Closing an energy window from both sides: the valence electrons of FeH₃⁺ with its Fe–H2, Fe–H3 and Fe–H4 bonds stretched to 2.80 Å

FeH₃⁺, trigonal planar at the metal, with its Fe–H2, Fe–H3 and Fe–H4 bonds stretched from 1.60 to 2.80 Å. It lies in the xz plane. We keep 10 electrons in 9 localized ROHF/def2-SVP orbitals of the quintet, and freeze the other 18. Filled in the mean field: 1 = dxy(Fe), 2 = dxz(Fe), 3 = σ(H3–Fe–H4). Half filled: 4 = s(H2), 5 = d(Fe), 6 = dyz(Fe), 7 = d′(Fe). Empty: 8 = σ*(H3–Fe–H4), 9 = s(H3) − s(H4).

H = Σ h_pq E_pq + ½ Σ (pq|rs)(E_pq E_rs − δ_qr E_ps), where E_pq = a_p†a_q + b_p†b_q, and a and b annihilate up and down electrons. Our bounds are for this finite model, defined by these rounded integrals, with h_pq = h_qp, (pq|rs) = (qp|rs) = (rs|pq) and all others zero. Repulsion integrals under 6 were replaced by their mean field. All energies are in millihartree.
h11 = −5990, h22 = −5460, h33 = −2472, h44 = −2270, h55 = −6066, h66 = −6064, h77 = −6044, h88 = −2946, h99 = −2688, h29 = −1192, h34 = −8, h35 = −2, h37 = −111, h38 = 419, h45 = 57, h47 = −45, h48 = 141, h57 = 11, h58 = 50, h78 = 98
(11|11) = 869, (11|22) = 713, (11|33) = 225, (11|44) = 191, (11|55) = 812, (11|66) = 816, (11|77) = 837, (11|88) = 324, (11|99) = 265, (22|22) = 688, (22|33) = 237, (22|44) = 184, (22|55) = 729, (22|66) = 724, (22|77) = 734, (22|88) = 311, (22|99) = 280, (33|33) = 289, (33|44) = 121, (33|55) = 223, (33|66) = 223, (33|77) = 226, (33|88) = 234, (33|99) = 315, (44|44) = 613, (44|55) = 197, (44|66) = 196, (44|77) = 192, (44|88) = 183, (44|99) = 122, (55|55) = 899, (55|66) = 860, (55|77) = 816, (55|88) = 324, (55|99) = 265, (66|66) = 900, (66|77) = 817, (66|88) = 324, (66|99) = 265, (77|77) = 889, (77|88) = 324, (77|99) = 269, (88|88) = 254, (88|99) = 248, (99|99) = 362
(12|12) = 28, (15|15) = 36, (16|16) = 34, (17|17) = 21, (18|18) = 7, (23|23) = 27, (25|25) = 26, (26|26) = 29, (27|27) = 22, (28|28) = 11, (29|29) = 87, (38|38) = 49, (39|39) = 173, (48|48) = 14, (56|56) = 19, (57|57) = 40, (58|58) = 6, (67|67) = 39, (68|68) = 6, (78|78) = 7, (89|89) = 64
(11|29) = 197, (11|37) = 17, (11|38) = −67, (11|45) = −11, (11|47) = 9, (11|48) = −18, (11|57) = 13, (11|58) = −8, (11|78) = −18, (22|29) = 180, (22|37) = 14, (22|38) = −51, (22|45) = −10, (22|47) = 8, (22|48) = −17, (22|57) = −18, (22|58) = −9, (22|78) = −16, (33|29) = −28, (33|34) = −9, (33|38) = 44, (33|48) = −10, (44|29) = 27, (44|34) = 16, (44|38) = −20, (44|48) = 63, (55|29) = 204, (55|37) = 15, (55|38) = −67, (55|45) = −13, (55|47) = 8, (55|48) = −18, (55|58) = −11, (55|78) = −15, (66|29) = 202, (66|37) = 15, (66|38) = −68, (66|45) = −12, (66|47) = 8, (66|48) = −18, (66|58) = −10, (66|78) = −15, (77|29) = 204, (77|37) = 19, (77|38) = −67, (77|45) = −12, (77|47) = 10, (77|48) = −18, (77|58) = −8, (77|78) = −20, (88|29) = 29, (88|38) = −7, (88|48) = −9, (99|29) = −25, (99|34) = −10, (99|38) = 65, (99|48) = −12, (99|78) = −7
(12|19) = 11, (12|67) = −16, (15|17) = −7, (15|26) = −15, (15|69) = −6, (16|25) = 13, (16|27) = 10, (17|26) = 6, (19|67) = −6, (23|28) = 6, (23|39) = −64, (23|89) = −37, (25|27) = 8, (25|59) = 10, (26|69) = 11, (27|79) = 8, (28|39) = −27, (28|89) = −16, (29|37) = 6, (29|38) = −44, (29|57) = −6, (39|49) = −11, (39|89) = 102, (49|89) = −7

We want a narrow window on the energy E of the lowest quintet. Is the lower bound or the trial state more at fault? The variational 2-RDM (two-electron reduced density matrix) lower bound, or bootstrap, is a semidefinite program. Its unknowns are the one- and two-body moments (expectation values), and it minimizes ⟨H⟩ under conditions that the true state meets. The moments that it finds, the minimizer, need not be those of any state. They can be taken real, and averaged over spin rotations and the changes of orbitals' signs that leave H unchanged. For an open shell, averaging over rotations makes the program smaller but the bound weaker. We start with the sum rules ⟨N⟩ = 10, ⟨E_pq N⟩ = 10⟨E_pq⟩ and ⟨S²⟩ = 6, and with ⟨O†O⟩ ≥ 0 for every O that removes two electrons (the P condition), adds two (Q) or moves one (G). At each step we try further conditions, going on to larger ones, up to a limit, if none gains much. We shortlist them by their results, and from that list keep the cheapest that gains at least nine tenths as much as the best. We then try some larger trial states, and take the smallest that would gain more than that condition did. As if full CI were out of reach, we allow at most 2295 coefficients.

For orbital 1, say, n1 = E11, m1 = 2 − n1, q1 = n1 − 1, S1 is its spin, and z1, s1 and d1 project on zero, single and double occupation. A configuration lists the number of electrons in each orbital. The upper bound comes from a cheap configuration-interaction (CI) trial state, here CI in the configurations 122111101, 121121101, 121111201, 121111111, 112111102, 120111121, 111111112, 111111202 and 122021101, at −27580.336. Its main configurations, with their weights rounded down, are 122111101 48.1%, 121111111 38.1%, 112111102 4.8%, 111111112 3.9%, 120111121 2.9%, 121111201 1.4%. We start from the minimizer's likeliest configuration, and add others, now and later, in order of their gains in perturbation theory. Numbers are computed in floating point unless they are called proved. Proved bounds are rounded outwards. Unproved energies and gains can be off by 1 in their last digit, as we round them so that they add up. Working uses the printed numbers, an expectation value given without working uses the unrounded moments, and a 0 may be a small number rounded.

Step 1. P, Q and G give −27702.405, which leaves a gap of 122.069. We show a few of the moments, rounded, in units of 10⁻⁴. We mostly pick ones that differ a lot from the trial state's, or that a test below depends on.
moment | meaning | trial state | minimizer
d8 | σ*(H3–Fe–H4) doubly occupied | 298 | 897
m2 | holes in dxz(Fe) | 898 | 7068
n8 | electrons in σ*(H3–Fe–H4) | 4809 | 3308
q5 | excess electrons in d(Fe) | 26 | 2758
q6 | excess electrons in dyz(Fe) | 0 | 2879
S4·S5 | spin correlation of s(H2) and d(Fe) | 2369 | −887
E92 | an electron from dxz(Fe) to orbital 9 | 2805 | −204
Against the trial state, the minimizer changes the terms of H that move no electrons by −1.98. Among the others, it saves most on moving an electron from dxz(Fe) to orbital 9 (−42.40), then a pair from σ(H3–Fe–H4) to orbital 9 (−26.45), then an electron from s(H2) to σ*(H3–Fe–H4) (−21.94).

Erdahl's T1 condition is ⟨O†O + OO†⟩ ≥ 0 for any sum O of products of three annihilators. The three-body terms cancel. T2 is like T1, but for products of a creator followed by two annihilators. The negative eigenvalues of the whole T1 matrix, over spin orbitals, add up to −60129 in those units, with most weight on products of the orbitals 369 (3%), 289 (3%), 359 (3%) and 358 (3%). Those of T2 add up to −314375, led by 8†89 (1%), 9†29 (1%), 8†48 (1%) and 2†29 (1%).

To find the numbered tests, we scan thousands of simple inequalities at the minimizer, and pick a few that it breaks, favouring short ones with a large estimated gain.

(1) The spin of dxy(Fe) can couple to σ*(H3–Fe–H4) only while that holds one electron, and S1·S8 is −¾ in a singlet and ¼ in a triplet. So S1·S8 ≤ ¼ s8.
⟨¼ s8 − S1·S8⟩ = ¼(1515) − 785 ≈ −406, which is impossible. The trial state gives 91. Mixing in 406/497 ≈ 82% of the trial state would repair it, so alone it can close at most that much of the gap.

(2) X = q5 + q6, the electrons in d(Fe) and dyz(Fe) less 2, takes integer values, so X² ≥ X.
⟨X⟩ = ⟨q5 + q6⟩ = 2758 + 2879 = 5637
⟨X²⟩ = ⟨2 − s5 − s6 + 2 q5q6⟩ = 20000 − 7202 − 7102 + 2(−1134) = 3428
⟨½X(X − 1)⟩ = ½(3428) − ½(5637) = −1104.5, which is impossible. The trial state gives 0.

Three sets in braces give the orbitals for each of O's three factors. Doublet or quartet limits O to that spin. We can ask that a few orbitals have a positive reduced density matrix, with only the electron numbers and spins that the other orbitals can complete. Its higher moments are new unknowns, shared with any other condition on those orbitals.
A condition's cost is its number of Lagrange multipliers: one for an equation or inequality, and r(r + 1)/2 for each spin block with r rows, which makes 10044 for P, Q and G. Its least eigenvalue is that of its matrix at the current minimizer, in the moments' units, with a row for each distinct product of operators. Its gain is the rise in the bound when we add it and solve again. A density matrix has a row for each allowed state. Higher moments are chosen to make the least eigenvalue as large as possible, even where kept conditions share them.
To search for good orbitals for a type of condition, we estimate the gains of many choices, solve with up to three of the most promising, and list the best. Other candidates may just take the orbitals of a numbered test. In all we solve with 9 conditions, and list 6.
condition | cost | least eigenvalue | gain
(1) alone | 1 | – | 0.303
density matrix of {5,6} | 15 | −138 | 4.685
(1) for every choice of orbitals | 72 | – | 0.468
quartet T2 on {5,8}†{2,5,8,9}{4,5,8,9} | 210 | −627 | 1.082
doublet T2 on {2,3,7,8,9}†{4}{2,4,5} | 325 | −1057 | 2.743
T1 on {2,3,8}{3,4,9}{4,8,9} | 583 | −757 | 20.763
We keep T1 on {2,3,8}{3,4,9}{4,8,9}, and the gap falls to 101.306.

We can also lower the upper bound. The trial state has 71 coefficients, one for each spin-adapted configuration, and we try some with more.
trial state | coefficients | fall in energy
the same CI with 110111122, 120211111, 121211101 and 120111211 added | 91 | 6.014
CISD (up to two electrons moved from 122111101) | 1035 | 5.683
multireference CISD (up to two electrons moved from 122111101, 121111111 or 112111102) | 2050 | 23.837
CISDT (up to three electrons moved from 122111101) | 2275 | 24.023
We move to multireference CISD (up to two electrons moved from 122111101, 121111111 or 112111102), at −27604.173, and the gap falls to 77.469.

Step 2. The unit is now 10⁻³.
moment | meaning | trial state | minimizer
q7 | excess electrons in d′(Fe) | 373 | 283
s5 | d(Fe) singly occupied | 356 | 731
S3·S6 | spin correlation of σ(H3–Fe–H4) and dyz(Fe) | −112 | 132
S4·S5 | spin correlation of s(H2) and d(Fe) | −6 | −199
E93² | a pair from σ(H3–Fe–H4) to orbital 9 | −43 | −215

The negative eigenvalues of T1 add up to −5220, led by 358 (3%), 369 (3%), 359 (3%) and 138 (3%). Those of T2 add up to −28479, led by 8†89 (1%), 9†29 (1%), 1†39 (1%) and 9†18 (1%).

(3) X = q4 + q5 + q6, the electrons in s(H2), d(Fe) and dyz(Fe) less 3, takes integer values, so X² ≥ X.
⟨X⟩ = ⟨q4 + q5 + q6⟩ = 43 + 262 + 271 = 576
⟨X²⟩ = ⟨3 − s4 − s5 − s6 + 2 q4q5 + 2 q4q6 + 2 q5q6⟩ = 3000 − 934 − 731 − 727 + 2(8) + 2(−4) + 2(−111) = 394
⟨½X(X − 1)⟩ = ½(394) − ½(576) = −91, which is impossible. The trial state gives 17.5.

(4) X = m1 − q7, or 3 less the electrons in dxy(Fe) and d′(Fe), takes integer values, so X² ≥ X.
⟨X⟩ = ⟨m1 − q7⟩ = 707 − 283 = 424
⟨X²⟩ = ⟨1 + m1 + 2 z1 − s7 − 2 m1q7⟩ = 1000 + 707 + 2(1) − 713 − 2(346) = 304
⟨½X(X − 1)⟩ = ½(304) − ½(424) = −60, which is impossible. The trial state gives 0.2.

Braces limit O to some orbitals.
We solve with 20 conditions, and list 9. From a long list like this one we also drop some at random, but never the best of all.
condition | cost | least eigenvalue | gain
density matrix of {1,7} | 15 | −7.4 | 0.830
density matrix of {5,6} | 15 | −13 | 4.046
(4) for every choice of orbitals | 36 | – | 5.303
density matrix of {4,5,6} | 104 | −3.8 | 4.910
density matrix of {2,4,5,9} | 878 | −2.5 | 2.246
T1 on {2,3,9}{3,4,8}{4,5,7} | 1407 | −115 | 4.589
T1 on {2,3,4,5,8,9} | 2695 | −108 | 6.820
T1 on {2,3,4,5,7,8,9} | 6958 | −129 | 11.595
T2 on {1,2,4,5,6,9}†{1,4,6}{1,4,5,9} | 8745 | −113 | 1.890
We keep T1 on {2,3,4,5,7,8,9}, and the gap falls to 65.874.

trial state | coefficients | fall in energy
the same CI with 100121122, 100111222 and 102121120 added | 2053 | 3.326
the same CI with 100121122, 100111222, 102121120, 102111220, 100221112, 110221201, 100211212 and 102221110 added | 2058 | 3.590
CISDT (up to three electrons moved from 112121101) | 2275 | 2.382
The condition gained more, so the trial state stays.

Step 3.
moment | meaning | trial state | minimizer
n8 | electrons in σ*(H3–Fe–H4) | 466 | 349
S1·S3 | spin correlation of dxy(Fe) and σ(H3–Fe–H4) | −112 | 125
S3·S6 | spin correlation of σ(H3–Fe–H4) and dyz(Fe) | −112 | 136
S4·S8 | spin correlation of s(H2) and σ*(H3–Fe–H4) | −72 | −174
E93² | a pair from σ(H3–Fe–H4) to orbital 9 | −43 | −160
Against the trial state, the minimizer changes the terms of H that move no electrons by −18.18. Among the others, it saves most on moving a pair from σ(H3–Fe–H4) to orbital 9 (−20.20), then an electron from s(H2) to σ*(H3–Fe–H4) (−11.85), then two electrons from dxy(Fe) and dyz(Fe) to dxz(Fe) and d′(Fe) (−9.67).

The negative eigenvalues of T1 add up to −2031, led by 369 (8%), 148 (6%), 138 (6%) and 139 (5%). Those of T2 add up to −15695, led by 1†39 (2%), 8†89 (1%), 3†69 (1%) and 8†38 (1%).

(5) The spin of σ*(H3–Fe–H4) can't pair fully with s(H2) and orbital 9 at once. They have spin j ≤ 1, and its product with a spin ½ is at least −(j + 1)/2. So S8·(S4 + S9) ≥ −s8.
⟨s8 + S4·S8 + S8·S9⟩ = 247 + (−174) + (−147) = −74, which is impossible. The trial state gives 167. So alone it can close at most 74/241 ≈ 31% of the gap.

(6) W = S4·S8 − 3 S1·S8 vanishes unless σ*(H3–Fe–H4) has an unpaired electron. If only orbital 4 has one too, W ≥ −¾, and if only 1 has, W ≥ −¾. If both have, W is −½ in the quartet and ½ ± ½√13 in the doublets. So, rounding down, W ≥ −(11/8) s8.
⟨(11/8) s8 + S4·S8 − 3 S1·S8⟩ = (11/8)(247) + (−174) − 3(81) ≈ −77, which is impossible. The trial state gives 232. So alone it can close at most 77/309 ≈ 25% of the gap.

Three-positivity is ⟨O†O⟩ ≥ 0 for every O with terms of degree one and three, with the three-body moments as new unknowns.
We solve with 14 conditions, and list 9.
condition | cost | least eigenvalue | gain
(6) alone | 1 | – | 0.215
(5) alone | 1 | – | 0.355
(5) for every choice of orbitals | 252 | – | 0.355
three-positivity on {1,4,8} | 1094 | −49 | 0.791
T1 on {2,3,4,5,8,9} | 2695 | 0.06 | 0.000
T1 on {1,6}{2,3,4,6,8}{4,6,7,8,9} | 3378 | −98 | 2.326
T1 on {1,2,3,4,6,7,8,9} | 15792 | −107 | 2.967
quartet T2 on {1,2,3,4,6,7,8,9} | 25200 | −101 | 2.802
all of T1 | 32490 | −130 | 3.888
The last addition has cut the gain of T1 on {2,3,4,5,8,9} from 6.820 to 0.000. We keep all of T1, and the gap falls to 61.986.

trial state | coefficients | fall in energy
the same CI with 100121122, 100111222 and 102121120 added | 2053 | 3.326
the same CI with 100121122, 100111222, 102121120, 102111220, 100221112, 110221201, 100211212 and 102221110 added | 2058 | 3.590
CISDT (up to three electrons moved from 112121101) | 2275 | 2.382
The condition gained more, so the trial state stays.

Step 4. The unit is now 10⁻⁴.
moment | meaning | trial state | minimizer
m1 | holes in dxy(Fe) | 9967 | 7173
q6 | excess electrons in dyz(Fe) | 33 | 2692
s5 | d(Fe) singly occupied | 3558 | 7333
s6 | dyz(Fe) singly occupied | 9967 | 7302
E93² | a pair from σ(H3–Fe–H4) to orbital 9 | −434 | −1843

The whole T1 matrix has hardly any negative part. The negative eigenvalues of T2 add up to −51770, led by 8†89 (4%), 8†48 (4%), 8†38 (3%) and 8†28 (2%).

(7) X = q5 + q6 − q4 takes integer values, so X² ≥ X.
⟨X⟩ = ⟨q5 + q6 − q4⟩ = 2650 + 2692 − 539 = 4803
⟨X²⟩ = ⟨3 − s4 − s5 − s6 − 2 q4q5 − 2 q4q6 + 2 q5q6⟩ = 30000 − 9199 − 7333 − 7302 − 2(−67) − 2(245) + 2(−1153) = 3504
⟨½X(X − 1)⟩ = ½(3504) − ½(4803) = −649.5, which is impossible. The trial state gives 183. So alone it can close at most 649.5/832.5 ≈ 78% of the gap.

condition | cost | least eigenvalue | gain
(7) alone | 1 | – | 0.729
(7) for every choice of orbitals | 252 | – | 1.111
quartet T1 | 3570 | 99 | 0.000
doublet T2 on {1,2,3,5,6,7,9}†{2,5,7}{1,2,6,7} | 9870 | −759 | 8.836
T1 on {1,2,3,4,6,7,8,9} | 15792 | 0.79 | 0.000
three-positivity on {1,2,5,6,7} | 21330 | −399 | 10.959
quartet T2 on {1,2,3,4,5,7,8,9} | 25200 | −678 | 1.443
We keep three-positivity on {1,2,5,6,7}, and the gap falls to 51.027.

trial state | coefficients | fall in energy
the same CI with 100121122, 100111222 and 102121120 added | 2053 | 3.326
the same CI with 100121122, 100111222, 102121120, 102111220, 100221112, 110221201, 100211212 and 102221110 added | 2058 | 3.590
CISDT (up to three electrons moved from 112121101) | 2275 | 2.382
The condition gained more, so the trial state stays.

Step 5. The unit is now 10⁻³.
moment | meaning | trial state | minimizer
m1 | holes in dxy(Fe) | 997 | 711
n8 | electrons in σ*(H3–Fe–H4) | 466 | 324
s6 | dyz(Fe) singly occupied | 997 | 756
S4·S8 | spin correlation of s(H2) and σ*(H3–Fe–H4) | −72 | −159
E93² | a pair from σ(H3–Fe–H4) to orbital 9 | −43 | −149
Against the trial state, the minimizer changes the terms of H that move no electrons by −7.55. Among the others, it saves most on moving a pair from σ(H3–Fe–H4) to orbital 9 (−18.27), then an electron from dxz(Fe) to orbital 9 (−12.30), then an electron from s(H2) to σ*(H3–Fe–H4) (−10.43).

The whole T1 matrix has hardly any negative part. The negative eigenvalues of T2 add up to −4934, led by 8†89 (4%), 8†38 (3%), 8†48 (3%) and 8†28 (2%).

(8) W = 2 S8·S9 + S4·S8 vanishes unless σ*(H3–Fe–H4) has an unpaired electron. If only orbital 9 has one too, W ≥ −3/2, and if only 4 has, W ≥ −¾. If both have, W is ¾ in the quartet and −¾ ± ½√3 in the doublets. So, rounding down, W ≥ −(13/8) s8.
⟨(13/8) s8 + 2 S8·S9 + S4·S8⟩ = (13/8)(226) + 2(−147) + (−159) ≈ −86, which is impossible. The trial state gives 256. So alone it can close at most 86/342 ≈ 25% of the gap.

We solve with 7 conditions, and list 6.
condition | cost | least eigenvalue | gain
(8) alone | 1 | – | 0.180
density matrix of {4,8,9} | 104 | −3.0 | 0.532
density matrix of {3,4,8,9} | 878 | −0.97 | 1.611
quartet T1 | 3570 | 14 | 0.000
doublet T2 on {1,2,3,5,6,7,9}†{2,5,7}{1,2,6,7} | 9870 | −11 | 0.263
quartet T2 on {1,3,4,7,8,9}†{1,3,4,5,7,8,9}{2,3,4,5,7,8,9} | 14196 | −61 | 0.986
We keep the density matrix of {3,4,8,9}, and the gap falls to 49.416.

trial state | coefficients | fall in energy
the same CI with 100121122, 100111222 and 102121120 added | 2053 | 3.326
the same CI with 100121122, 100111222, 102121120, 102111220, 100221112, 110221201, 100211212 and 102221110 added | 2058 | 3.590
CISDT (up to three electrons moved from 112121101) | 2275 | 2.382
We move to the same CI with 100121122, 100111222 and 102121120 added, at −27607.499, and the gap falls to 46.090.

We stop here, as the conditions' gains have become small next to their total so far.

T2′ extends T2 by letting each of its two squares add its own single annihilators, on any of the same orbitals, to O.
These five additions cost 62239. Leaving out each addition in turn would lose 0.000, 0.000, 3.868, 10.506 and 1.611. So T1 on {2,3,4,5,7,8,9}, for one, could now be dropped. For comparison, with the last trial state, P, Q and G would leave 58.660 with all of T1 at a cost of 32490, or 47.118 with all of T2′ at a cost of 332028.

For the member of the multiplet with Sz = S, which S₊ annihilates, instead of the average over rotations, P, Q and G alone would cost 29151 and leave an energy gap of 66.341.

For the conditions that we kept, the Lagrange multipliers write H as a constant plus terms with nonnegative expectation values (a sum-of-squares certificate, too long to print). Rounding them and the trial state, checking in exact arithmetic and rounding the result outwards proves −27653.590 ≤ E ≤ −27607.498.
Evaluating the certificate in the trial state shows where the remaining gap is, rounded so as to add up: 1.035 in P, 0.518 in Q, 16.406 in G, 12.922 in all of T1, 13.456 in three-positivity on {1,2,5,6,7} and 1.753 in the density matrix of {3,4,8,9}. The other conditions have under 0.001 each. Full CI, which is affordable here, gives −27607.857, so 0.358 of the gap is the trial state's own error.